Sum-rule bounds on the polarizability of SiO₂

SiO₂ is linear, in the order O–Si–O along z. It has O–Si = 1.52 Å. Ĥ is the Coulomb Hamiltonian of 10 electrons (20 more are frozen) in 10 orbitals: 4σu² 2πu⁴ 1πg⁴ of Hartree–Fock (RHF) in aug-cc-pVDZ, and the 5 virtual combinations spanning their coupled response to an electric field along z. Its rounded integrals define a finite-basis problem, not the continuum one. Energies are in Eh, with totals counted from E(RHF) = −438.652 Eh. The Fock levels are 4σu −0.572 (88% on O), 2πu −0.554 (74% on O), 1πg −0.509 (100% on O), v₁ 0.068, v₂ 0.201 and v₃ 0.468. Percentages are uncertified weights of orbitals on sets of like atoms and, below, of vectors in excitations i → a of the RHF determinant (only the largest are listed).

ψ is the lowest of 2584 ¹Ag states (in D₂h). An excited state n, at ω above it, has strength s = |⟨n|Z|ψ⟩|², where Z sums the electrons' coordinates. Bound α_zz = 2Σs/ω in atomic units, from the sums m_k = Σsωᵏ, which are expectation values in ψ, and a sharp floor under ω. Bounds are rounded outwards. Widths are taken from the printed bounds; other table entries, intermediate steps and diagnostics use unrounded values.

Z takes ψ into 2484 excited ¹B₁u states, as 55% 1πg → v₂, 35% 4σu → v₁ and 5.7% 2πu → v₃. The lowest (78% 4σu → v₁) has ω ≥ Δ = 0.375. Both ψ and Δ come from an untimed diagonalization, and are then verified. The sums are m₀ = 7.98138, m₁ = 4.08816, m₂ = 2.37650 and m₃ = 1.85102. Putting every ω at Δ gives Unsöld's α_zz ≤ 2m₀/Δ = 15.963/0.375 ≈ 42.6. The mean is a₁ = m₁/m₀ = 0.51221, so by convexity α_zz ≥ 15.963/0.51221 ≈ 31.1. With the variance b₁² = m₂/m₀ − a₁² ≈ 0.03539, the worst case is a 2×2 matrix with elements a₁, b₁ and a* that has one level at Δ. That needs a* = 0.375 + 0.03539/(0.51221 − 0.375) ≈ 0.633, so α_zz ≤ 15.963/(0.51221 − 0.03539/0.6330) ≈ 35.0. From m₃ the true element is a₂ ≈ 1.731, and 15.963/(0.51221 − 0.03539/1.731) ≈ 32.46 is a lower bound again. In general the sums through m_2k fix k Lanczos steps, and α_zz = 2m₀/(a₁ − b₁²/(a₂ − b₂²/…)). As the derivatives of 1/ω alternate in sign, this is too low when cut off after a_k (Gauss), and too high when closed by the a* that puts a pole at Δ (Radau):
k | a_k | b_k | a* | α_zz ≥ | ≤ | width/middle
1 | 0.5122 | 0.1881 | 0.6330 | 31.1 | 35.0 | 12%
2 | 1.731 | 0.5219 | 0.6230 | 32.46 | 32.93 | 1.4%
3 | 1.970 | 0.9670 | 1.069 | 32.57 | 32.69 | 0.37%
4 | 2.497 | 1.101 | 1.224 | 32.608 | 32.640 | 0.098%
5 | 2.730 | 1.402 | 1.680 | 32.617 | 32.629 | 0.037%
6 | 2.886 | 1.729 | 2.854 | 32.6214 | 32.6264 | 0.015%

The 6 steps take 44 ms. At k = 2, Gauss puts the rounded strengths 7.804 at 0.484 and 0.178 at 1.760, and Radau 2.053 at 0.375, 5.813 at 0.532 and 0.115 at 1.959. The uncertified spectrum's main lines are 0.252 at 0.376 (78% 4σu → v₁), 7.40 at 0.482 (71% 1πg → v₂) and 0.116 at 0.998 (82% 4σu 2πu → v₁ v₂). Radau's pole at Δ gives 33% of its bound, but the real level only 4.1% of α_zz. The upper side has 64% of the unrounded slack. The oscillator strengths sum to 2m₁ = 8.18, against 10 active electrons.

For comparison, coupled Hartree–Fock with all electrons and all of aug-cc-pVDZ gives α_zz = 33.4 (uncertified). At a frequency ν < 0.375, 2/ω becomes 1/(ω − ν) + 1/(ω + ν). At k = 6, the ν² coefficient of α_zz lies in [142.04, 142.48], and α_zz(ν) in:
ν | k = 1 | k = 2 | k = 6
0.11 | [32.6, 37.8] | [34.21, 34.94] | [34.437, 34.450]
0.23 | [39.0, 52.5] | [41.8, 44.6] | [42.44, 42.55]
0.34 | [55.7, 165.1] | [63.9, 98.7] | [66.4, 69.7]

Changing O–Si from 1.52 Å, with new orbitals:
O–Si | Δ | m₀ | a₁ | b₁ | α_zz at k = 1 | at k = 6
1.30 Å | 0.476 | 6.131 | 0.6010 | 0.177 | [20.4, 22.0] | [21.1050, 21.1066]
1.80 Å | 0.324 | 8.616 | 0.3958 | 0.149 | [43.5, 47.8] | [47.0724, 47.0795]
2.10 Å | 0.236 | 7.878 | 0.3072 | 0.148 | [51.2, 59.1] | [58.377, 58.391]
2.40 Å | 0.207 | 9.182 | 0.2330 | 0.109 | [78.8, 85.4] | [84.940, 84.953]

So α_zz rises at each step from 1.30 Å to 2.40 Å.